Bounds on the magnetization curve of the spin-1/2 Heisenberg antiferromagnet on the frustrated bilayer square-octagon lattice, J = (1, 1, 1, 1, 1)

Spins 1/2 sit on the infinite frustrated bilayer square-octagon lattice. Its 2D cell has eight sites (A1 to A8), and A5(0,−1) is A5 shifted by (0,−1) cells. Each cell's 28 bonds form five symmetry classes:
class 1, J₁ = 1: A1–A2, A1–A8, A2–A5, A3–A4, A3–A7, A4–A6, A5–A8, A6–A7 (in a layer, making squares)
class 2, J₂ = 1: A1–A5(0,−1), A2–A8(−1,0), A3–A6(−1,0), A4–A7(0,1) (in a layer, making dimers)
class 3, J₃ = 1: A1–A7, A2–A3, A4–A5, A6–A8 (rungs, making dimers)
class 4, J₄ = 1: A1–A3, A1–A6, A2–A4, A2–A7, A3–A5, A4–A8, A5–A6, A7–A8 (diagonals between the layers, making squares)
class 5, J₅ = 1: A1–A4(0,−1), A2–A6(−1,0), A3–A8(−1,0), A5–A7(0,1) (diagonals between the layers, making dimers)
H = Σ J Sᵢ·Sⱼ − h Σ Sᶻᵢ counts each bond once, with ħ = 1. Bound the ground-state energy per site e at every h ≥ 0, and the field h* at which all spins become polarized.

Decimal bounds and ranges are rounded outwards (lower ends down, upper ends up). Gaps come from the rounded bounds.

Let c₁, c₂, c₃, c₄, c₅ be the mean of ⟨S·S⟩ over each class, and m that of ⟨Sᶻ⟩. Then e = c₁ + (1/2)c₂ + (1/2)c₃ + c₄ + (1/2)c₅ − hm. A piece with total spin T has Tᶻ ≤ T, so any rising line under its levels, plotted against T, is an operator inequality in Tᶻ. Averaged over the piece's symmetry copies, it holds for these means in any state. S₁, S₂, … are a piece's spins as listed, and a sum of spins shares its letter with its quantum number.

The bond A1–A2 has levels −3/4, 1/4 at T = 0, 1, so c₁ ≥ max[−3/4, 2m − 3/4].
The bond A1–A5(0,−1) likewise gives c₂ ≥ max[−3/4, 2m − 3/4].
The bond A1–A7 likewise gives c₃ ≥ max[−3/4, 2m − 3/4].
The bond A1–A3 likewise gives c₄ ≥ max[−3/4, 2m − 3/4].
The bond A1–A4(0,−1) likewise gives c₅ ≥ max[−3/4, 2m − 3/4].
(a) On the six-arm star {A1, A2, A3, A6, A8, A4(0,−1), A5(0,−1)}, K = S₂+…+S₇ and T = S₁+K give S₁·K = (1/2)T(T+1) − (1/2)K(K+1) − 3/8. Its lowest level for each T is −1, −3/2, −2, 3/2 at T = 1/2, 3/2, 5/2, 7/2, and Tᶻ averages to 7m. So
  2c₁ + c₂ + 2c₄ + c₅ ≥ max[−2, (49/2)m − 43/4].
(b) On the 5-site piece {A1, A7, A6, A2, A3}, K = S₄+S₅, L = S₃+K, M = S₂+L and T = S₁+M give S₁·M + 2S₂·L + 2S₄·S₅ = (1/2)T(T+1) + (1/2)M(M+1) − L(L+1) + K(K+1) − 21/8. Its lowest level for each T is −3, −3/2, 3 at T = 1/2, 3/2, 5/2, and Tᶻ averages to 5m. So
  5c₁ + 3c₃ + 4c₄ ≥ max[−3, (15/2)m − 15/4, (45/2)m − 33/4].
(c) On the triangle {A1, A7, A4(0,−1)}, T = S₁+S₂+S₃ gives S₁·S₂ + S₁·S₃ + S₂·S₃ = (1/2)T(T+1) − 9/8. Its lowest level for each T is −3/4, 3/4 at T = 1/2, 3/2, and Tᶻ averages to 3m. So
  c₂ + c₃ + c₅ ≥ max[−3/4, (9/2)m − 3/2].

Minimizing e under these, with c₁ ≤ 1/4, c₂ ≤ 1/4, c₃ ≤ 1/4, c₄ ≤ 1/4, c₅ ≤ 1/4 and |m| ≤ 1/2, gives a broken line:
h | optimal c₁, c₂, c₃, c₄, c₅ | optimal m | e ≥
0 to 2/11 | 3/44, 5/44, −5/44, −3/4, −3/4 | 0 | −93/88
2/11 to 19/22 | −5/44, −27/220, −17/220, −11/20, −11/20 | 1/10 | −457/440 − (1/10)h
19/22 to 83/44 | −25/132, −49/132, 5/132, −5/12, −5/12 | 1/6 | −259/264 − (1/6)h
83/44 to 13/4 | −2/9, −7/18, 13/144, −7/18, −7/18 | 13/72 | −275/288 − (13/72)h
13/4 to 39/10 | −25/78, −53/156, 1/4, −53/156, −53/156 | 8/39 | −7/8 − (8/39)h
39/10 to 17/4 | −9/28, −9/28, 1/4, −9/28, −9/28 | 3/14 | −47/56 − (3/14)h
17/4 to 25/4 | −1/4, −1/4, 1/8, −1/4, −1/4 | 1/4 | −11/16 − (1/4)h
above 25/4 | 1/4, 1/4, 1/4, 1/4, 1/4 | 1/2 | 7/8 − (1/2)h
As e is concave in h, and its slope is at least −1/2, only the corners need proof, each by a positive combination of the inequalities. For example:
  h = 0: e = (1/11)c₄ + (3/11)(2c₁ + c₂ + 2c₄ + c₅) + (1/11)(5c₁ + 3c₃ + 4c₄) + (5/22)(c₂ + c₃ + c₅) ≥ −3/44 − 6/11 − 3/11 − 15/88 = −93/88
  h = 13/4: e = (5/12)(c₂ − 2m) + (1/6)(c₄ − 2m) + (5/12)(c₅ − 2m) + (1/12)(2c₁ + c₂ + 2c₄ + c₅) + (1/12)(10c₁ + 6c₃ + 8c₄ − 15m) ≥ −5/16 − 1/8 − 5/16 − 1/6 − 5/8 = −37/24
  h = 25/4: e = (c₁ − 2m) + (c₄ − 2m) + (1/4)(2c₂ + 2c₃ + 2c₅ − 9m) ≥ −3/4 − 3/4 − 3/4 = −9/4

Trial states give upper bounds. In the cone state the spins have azimuth 0° at A1, 180° at A2, 180° at A3, 0° at A4, 0° at A5, 180° at A6, 0° at A7, 180° at A8, advancing by 180° and 180° per cell along the axes, and one polar angle θ. So e ≤ −(5/8) sin²θ + (7/8) cos²θ − (1/2)h cos θ, which is least at cos θ = (1/6)h, up to 1.
State 1 has all spins up: c₁ = 1/4, c₂ = 1/4, c₃ = 1/4, c₄ = 1/4, c₅ = 1/4 and m = 1/2, so e ≤ 7/8 − (1/2)h.

The pieces are added one at a time below. Gaps are relative to 0.625, the size of the trial energy at h = 0. The last column is what the inequalities allow once e is at most the trial energy, before that is rounded.
h | e ≥ from bonds | with (a) | with (b) | with (c) | e ≤ | gap | m over its saturated value
0 | −2.625 | −1.375 | −1.375 | −1.057 | −0.625 (cone) | 69% | ≤ 0.52
1 | −2.625 | −1.375 | −1.375 | −1.148 | −0.666 (cone) | 77% | ≤ 0.61
2 | −2.625 | −1.584 | −1.417 | −1.316 | −0.791 (cone) | 84% | ≤ 0.69
3 | −2.625 | −1.792 | −1.517 | −1.497 | −1.000 (cone) | 80% | ≤ 0.77
4 | −2.625 | −2.000 | −1.697 | −1.697 | −1.291 (cone) | 65% | 0.12 to 0.86
5 | −2.625 | −2.209 | −1.975 | −1.938 | −1.666 (cone) | 44% | 0.26 to 0.94
6 | −2.625 | −2.417 | −2.275 | −2.188 | −2.125 (state 1) | 10% | 0.42 to 1.00

Above h = 25/4 the lower bound equals the polarized state's energy, so h* ≤ 25/4. The cone is lower than that state up to h = 6. So 6.000 ≤ h* ≤ 6.250.